Three particles on a line with contact forces, of masses 1, 1 and 1

In the 1D continuum (ħ = 1), three particles with masses 1, 1 and 1 have
H = p₁²/2 + p₂²/2 + p₃²/2 − δ(x₁₂) − 6δ(x₁₃) − δ(x₂₃).
E is the bottom of the spectrum at zero total momentum, with no exchange symmetry imposed. Here xᵢⱼ = xᵢ − xⱼ.

Final and intermediate bounds are rounded outwards (lower ones down, upper ones up). Percentage gaps come from the printed bounds.

1. Pairs. If the momentum k is conjugate to a separation x, the lowest level of ak² − gδ(x) is −g²/(4a). A sum of such terms is at least the sum of their minima, and repulsions can be dropped. If each particle splits its kinetic energy equally among its pairs, they get a = 1/2, 1/2, 1/2, and E ≥ −(2/(1/2) + 36/(1/2))/4 = −19.

2. Better shares. Each of these momenta is conjugate to its pair's separation, and is squared using p₁ + p₂ + p₃ = 0:
k₁₂ = 0.08p₁ − 0.92p₂, k₁₂² = 0.08p₁² + 0.92p₂² − 0.0736p₃²
k₁₃ = p₁/2 − p₃/2, k₁₃² = p₁²/2 − p₂²/4 + p₃²/2
k₂₃ = 0.9p₂ − p₃/10, k₂₃² = −0.09p₁² + 0.9p₂² + p₃²/10
The kinetic energy is at least 0.453k₁₂² + 0.993k₁₃² + 0.368k₂₃², term by term:
p₁²: 0.08·0.453 + (1/2)·0.993 − 0.09·0.368 ≤ 1/2
p₂²: 0.92·0.453 − (1/4)·0.993 + 0.9·0.368 ≤ 1/2
p₃²: −0.0736·0.453 + (1/2)·0.993 + 0.1·0.368 ≤ 1/2
So E ≥ −(1/0.453 + 36/0.993 + 1/0.368)/4 ≥ −10.30.

3. Local energy. The kinks of ψ = exp(−(1/2)(|x₁₂| + 6|x₁₃| + |x₂₃|)) cancel every δ. With the particles in a given order, ψ decays along each gap at a rate that sums the coefficients across it. Let Q = Σ (change of rate at a particle)²/(its mass). With rates in units of 1/2, Hψ/ψ = −(1/8)Q. Up to symmetry, with relative multiplicities marked ×, the orders are
123: rates 7, 7; Q = 7² + 7² = 98
132 (×2): rates 7, 2; Q = 7² + 5² + 2² = 78
By Barta's inequality the worst order, 123, gives E ≥ −(1/8)·98 = −12.25.

4. The same ψ as a trial state. An order's weight is its relative multiplicity (1 unless marked) over the product of its rates:
Σ weights = 1/49 + 2/14 = 8/49 ≤ 0.16327,
Σ weights·Q = 98/49 + 156/14 = 92/7 ≥ 13.142,
so E ≤ −(1/8)·13.142/0.16327 ≤ −10.06.

Result: −10.30 ≤ E ≤ −10.06. Relative to the trial state's total binding, 10.06, the gaps are 88.9% (equal shares), 2.4% (tuned shares) and 21.8% (local energy). Orders equivalent to 123 hold 12.5% of ψ², and those equivalent to 132, with the largest weight, hold 87.5%.

The same argument bounds each pair of fragments. Their largest Q add up to one of these values, each shown for one split:
23 and 1: 1² + 1² = 2
13 and 2: 6² + 6² = 72
So the break-up threshold is at least −(1/8)·72 = −9, and the cluster is bound by at least 1.06.

Second case. Three particles with masses 1, 1 and 1 have
H = p₁²/2 + p₂²/2 + p₃²/2 − δ(x₁₂) − 2δ(x₁₃) − δ(x₂₃).

1. Pairs. If each particle splits its kinetic energy equally among its pairs, they get a = 1/2, 1/2, 1/2, and E ≥ −(2/(1/2) + 4/(1/2))/4 = −3.

2. Better shares. Each of these momenta is conjugate to its pair's separation, and is squared using p₁ + p₂ + p₃ = 0:
k₁₂ = p₁/3 − 2p₂/3, k₁₂² = p₁²/3 + 2p₂²/3 − 2p₃²/9
k₁₃ = p₁/2 − p₃/2, k₁₃² = p₁²/2 − p₂²/4 + p₃²/2
k₂₃ = 2p₂/3 − p₃/3, k₂₃² = −2p₁²/9 + 2p₂²/3 + p₃²/3
The kinetic energy is at least 0.54k₁₂² + 0.88k₁₃² + 0.54k₂₃², term by term:
p₁²: (1/3)·0.54 + (1/2)·0.88 − (2/9)·0.54 = 1/2
p₂²: (2/3)·0.54 − (1/4)·0.88 + (2/3)·0.54 = 1/2
p₃²: −(2/9)·0.54 + (1/2)·0.88 + (1/3)·0.54 = 1/2
So E ≥ −(2/0.54 + 4/0.88)/4 = −1225/594 ≥ −2.063.

3. Local energy. The kinks of ψ = exp(−(1/2)(|x₁₂| + 2|x₁₃| + |x₂₃|)) cancel every δ. With rates in units of 1/2, Hψ/ψ = −(1/8)Q. Up to symmetry, with relative multiplicities marked ×, the orders are
123: rates 3, 3; Q = 3² + 3² = 18
132 (×2): rates 3, 2; Q = 3² + 1² + 2² = 14
By Barta's inequality the worst order, 123, gives E ≥ −(1/8)·18 = −2.25.

4. The same ψ as a trial state.
Σ weights = 1/9 + 2/6 = 4/9 ≤ 0.44445,
Σ weights·Q = 18/9 + 28/6 = 20/3 ≥ 6.6666,
so E ≤ −(1/8)·6.6666/0.44445 ≤ −1.874.

Result: −2.063 ≤ E ≤ −1.874. Relative to the trial state's total binding, 1.874, the gaps are 60.1% (equal shares), 10.1% (tuned shares) and 20.1% (local energy). Orders equivalent to 123 hold 25.0% of ψ², and those equivalent to 132, with the largest weight, hold 75.0%.

The same argument bounds each pair of fragments. Their largest Q add up to one of these values, each shown for one split:
23 and 1: 1² + 1² = 2
13 and 2: 2² + 2² = 8
So the break-up threshold is at least −(1/8)·8 = −1, and the cluster is bound by at least 0.874.

Third case. Three particles with masses 1, 1 and 1 have
H = p₁²/2 + p₂²/2 + p₃²/2 − 3δ(x₁₂) − 2δ(x₁₃) − 2δ(x₂₃).

1. Pairs. If each particle splits its kinetic energy equally among its pairs, they get a = 1/2, 1/2, 1/2, and E ≥ −(9/(1/2) + 2·4/(1/2))/4 = −8.5.

2. Better shares. Each of these momenta is conjugate to its pair's separation, and is squared using p₁ + p₂ + p₃ = 0:
k₁₂ = p₁/2 − p₂/2, k₁₂² = p₁²/2 + p₂²/2 − p₃²/4
k₁₃ = 0.4p₁ − 0.6p₃, k₁₃² = 0.4p₁² − 0.24p₂² + 0.6p₃²
k₂₃ = 0.4p₂ − 0.6p₃, k₂₃² = −0.24p₁² + 0.4p₂² + 0.6p₃²
The kinetic energy is at least 13k₁₂²/16 + 75k₁₃²/128 + 75k₂₃²/128, term by term:
p₁²: (1/2)(13/16) + 0.4·(75/128) − 0.24·(75/128) = 1/2
p₂²: (1/2)(13/16) − 0.24·(75/128) + 0.4·(75/128) = 1/2
p₃²: −(1/4)(13/16) + 0.6·(75/128) + 0.6·(75/128) = 1/2
So E ≥ −(9/(13/16) + 2·4/(75/128))/4 = −6028/975 ≥ −6.183.

3. Local energy. The kinks of ψ = exp(−(1/2)(3|x₁₂| + 2|x₁₃| + 2|x₂₃|)) cancel every δ. With rates in units of 1/2, Hψ/ψ = −(1/8)Q. Up to symmetry, with relative multiplicities marked ×, the orders are
123 (×2): rates 5, 4; Q = 5² + 1² + 4² = 42
132: rates 5, 5; Q = 5² + 5² = 50
By Barta's inequality the worst order, 132, gives E ≥ −(1/8)·50 = −6.25.

4. The same ψ as a trial state.
Σ weights = 2/20 + 1/25 = 0.14,
Σ weights·Q = 84/20 + 50/25 = 6.2,
so E ≤ −(1/8)·6.2/0.14 = −155/28 ≤ −5.535.

Result: −6.183 ≤ E ≤ −5.535. Relative to the trial state's total binding, 5.535, the gaps are 53.6% (equal shares), 11.7% (tuned shares) and 12.9% (local energy). Orders equivalent to 132 hold 28.6% of ψ², and those equivalent to 123, with the largest weight, hold 71.4%.

The same argument bounds each pair of fragments. Their largest Q add up to one of these values, each shown for one split:
23 and 1: 2² + 2² = 8
12 and 3: 3² + 3² = 18
So the break-up threshold is at least −(1/8)·18 = −2.25, and the cluster is bound by at least 3.285.